Exactly solvable pieces for the spin-1 Heisenberg model on the kagome lattice with bonds across the hexagons, J = (1, 1)

Spins 1 sit on the infinite kagome lattice with bonds across the hexagons. Its 2D cell has three sites (A1 to A3), and A2(0,1) is A2 shifted by (0,1) cells. Each cell's nine bonds form two symmetry classes:
class 1, J₁ = 1: A1–A2, A1–A2(0,1), A1–A3, A1–A3(−1,1), A2–A3, A2–A3(−1,0) (making a connected net)
class 2, J₂ = 1: A1–A1(1,0), A2–A2(1,−1), A3–A3(0,1) (diameters of the hexagons, making chains)
H = Σ J Sᵢ·Sⱼ counts each bond once, with ħ = 1. Bound the ground-state energy per site, e.

Decimal bounds are rounded outwards (lower ones down, upper ones up). Gaps and percentages come from the printed numbers.

Let cₖ be the mean of ⟨S·S⟩ over class k. The classes have 2 and 1 bonds per site, so e = 2c₁ + c₂. An operator inequality on a small piece, averaged over its symmetry copies, constrains c₁ and c₂ in any state. Minimizing e under such constraints gives a lower bound. A piece's sites are numbered as listed, and a sum of spins shares its letter with its quantum number.

Single bonds allow −2 ≤ c₁, c₂ ≤ 1, so e ≥ −6, with the optimum c = (−2, −2).

Stars.
(a) On the six-arm star {A1, A2, A3, A1(1,0), A1(−1,0), A2(0,1), A3(−1,1)}, K = S₂+…+S₇ and T = S₁+K give S₁·K = (1/2)T(T+1) − (1/2)K(K+1) − 1, with minimum −7 at (K, T) = (6, 5) (next −6 at (5, 4), then −5 at (4, 3)). Its bonds 1–2, 1–3, 1–6, 1–7 (class 1) and 1–4, 1–5 (class 2) give 4c₁ + 2c₂ ≥ −7, which the last optimum's −12 violates.
By (a), e = (1/2)(4c₁ + 2c₂) ≥ −7/2, now at c = (−1, −3/2).

Simplices.
(b) On the triangle {A1, A2, A3}, T = S₁+S₂+S₃ gives S₁·S₂ + S₁·S₃ + S₂·S₃ = (1/2)T(T+1) − 3, with minimum −3 at T = 0 (next −2 at 1, then 0 at 2). Its three bonds of class 1 give 3c₁ ≥ −3, which the last optimum's −3 just meets.
They gain nothing, as c = (−1, −3/2) still satisfies the one inequality kept for these pieces.

Complete multipartite pieces.
(c) On the complete bipartite graph of 2 + 3 sites {A1, A2(1,0), A3, A1(1,0), A2(0,1)}, K = S₁+S₂, L = S₃+S₄+S₅ and T = K+L give K·L = (1/2)T(T+1) − (1/2)L(L+1) − (1/2)K(K+1), with minimum −8 at (K, L, T) = (2, 3, 1) (next −6 at (2, 2, 0) and (2, 3, 2)). Its bonds 1–3, 1–5, 2–3, 2–4 (class 1) and 1–4, 2–5 (class 2) give 4c₁ + 2c₂ ≥ −8, which the last optimum's −7 satisfies.
They gain nothing, as c = (−1, −3/2) still satisfies all 3 inequalities kept for these pieces. The others are 2c₁ + 2c₂ ≥ −6, from equal weights on the square {A1, A2(1,0), A1(1,0), A2(0,1)} (opposite corners first); and 3c₁ + c₂ ≥ −6, from equal weights on the square {A1, A2(1,0), A3, A1(1,0)} (opposite corners first).

Pieces with weighted inner bonds.
(d) On the 5-site piece {A1, A1(1,0), A1(−1,0), A2, A3}, K = S₄+S₅, L = S₂+S₃+K and T = S₁+L give 2S₁·L + S₄·S₅ = T(T+1) − L(L+1) + (1/2)K(K+1) − 4, with minimum −9 at (K, L, T) = (1, 3, 2) and (2, 4, 3) (next −8 at (0, 2, 1)). Its bonds 1–4, 1–5, 4–5 (class 1) and 1–2, 1–3 (class 2), counted with their weights, give 5c₁ + 4c₂ ≥ −9, which the last optimum's −11 violates.
(e) On the 7-site piece {A1, A1(1,0), A1(−1,0), A2, A3, A2(0,1), A3(−1,1)}, K = S₄+S₅, L = S₆+S₇, M = S₂+S₃+K+L and T = S₁+M give 2S₁·M + S₆·S₇ + S₄·S₅ = T(T+1) − M(M+1) + (1/2)L(L+1) + (1/2)K(K+1) − 6, with minimum −12 at (K, L, M, T) = (1, 1, 4, 3), (1, 2, 5, 4) and (2, 2, 6, 5) (next −11 at (0, 1, 3, 2) and (0, 2, 4, 3)), up to swapping like groups of sites. Its bonds 1–4, 1–5, 1–6, 1–7, 4–5, 6–7 (class 1) and 1–2, 1–3 (class 2), counted with their weights, give 10c₁ + 4c₂ ≥ −12, which the last optimum's −16 violates.
By (d) and (e), e = (1/10)(5c₁ + 4c₂) + (3/20)(10c₁ + 4c₂) ≥ −9/10 − 9/5 = −27/10, now at c = (−3/5, −3/2).

Trial states give upper bounds.
Point the spins in a plane, with A1 at 0°, A2 at 120°, A3 at 240°, and turn them by 240° and 120° per cell along the two axes. Then c₁ = cos 120° and c₂ = cos 120°, so e ≤ −3/2 = −1.5.
Put A3 down and A1 and A2 up, reversing with each step along the second axis. Then 4 of 6 and 2 of 3 bonds are antiparallel, so c = (−1/3, −1/3) and e ≤ −1.
On each antiparallel bond, with i up and j down, now apply exp(−2iθ SˣᵢSʸⱼ), and write s = sin θ, u = cos θ. These gates commute, and a partner of spin S shortens a site's mean spin by u^(2S). Summing 2S over a site's partners gives m = 4 (A1) and 10 (A2, A3). With g = uᵐ⁻¹, a gated bond's ⟨S·S⟩ is multiplied by gᵢgⱼ + s(gᵢ + gⱼ), and any other's by u^(2S) for each partner that its ends don't share:
  c₁ = (1/3)u¹⁰ − (1/3)u¹² − (1/3)u¹⁸ − (1/3)su³ − su⁹
  c₂ = (1/3)u⁸ − (2/3)u¹⁸ − (4/3)su⁹
At s = 0.16, c ≈ (−0.4501, −0.4172) and e ≤ −1.3174.
Or isolate the square {A1, A2(1,0), A3, A2(0,1)} and the bond {A1(0,1), A3(0,1)}, repeated by (1,0) and (1,−2). Rotation-averaged ground states make all other bonds vanish. On {A1, A2(1,0), A3, A2(0,1)}, K = S₁+S₂, L = S₃+S₄ and T = K+L give K·L = (1/2)T(T+1) − (1/2)L(L+1) − (1/2)K(K+1), with minimum −6 at (K, L, T) = (2, 2, 0). So e ≤ (−6 − 2)/6 = −4/3 < −1.3333.

Each row keeps the pieces above it, except in the last column. Gaps run from the exact fractions above to the −3/2 of the coplanar state, relative to its magnitude.
pieces added | inequalities kept for these pieces (the strongest for each left side) | e ≥ | gap | e ≥ from these and single bonds
single bonds | 4 | −6.0000 | 300% | −6.0000
stars | 6 | −3.5000 | 133% | −3.5000
simplices | 1 | −3.5000 | 133% | −4.0000
complete multipartite pieces | 3 | −3.5000 | 133% | −4.0000
pieces with weighted inner bonds | 14 | −2.7000 | 80% | −2.7000
The last column also rests on:
  for simplices, e = c₂ + (2/3)(3c₁) ≥ −2 − 2 = −4
  for complete multipartite pieces, e = (1/2)(4c₁ + 2c₂) ≥ −4
Of the inequalities kept in all rows together, 17 aren't printed above, as no bound in the table needs them.

So −2.7000 ≤ e ≤ −1.5000. The coplanar state, with c = (−1/2, −1/2), leaves slack 9/2 in (d) and 5 in (e). Multiplied by 1/10 and 3/20, that is 37.5% and 62.5% of the gap of 6/5. With e ≤ −3/2, single bonds and the lettered inequalities force −1.000 ≤ c₁ ≤ 0.250; c₂ ≤ 0.500.

Varying J₂ alone also uses:
  2c₂ ≥ −3, from equal weights on the two-arm star {A1, A1(1,0), A1(−1,0)}
  10c₁ ≥ −8, from weights 2 (1–2, 1–3, 1–4, 1–5) and 1 (2–3, 4–5) on the bow tie {A1, A2, A3, A2(0,1), A3(−1,1)}
The bound is then a broken line:
J₂ | optimal c | e ≥
0 to 4/5 | (−4/5, −1) | −8/5 − J₂
4/5 to 2 | (−3/5, −3/2) | −6/5 − (3/2)J₂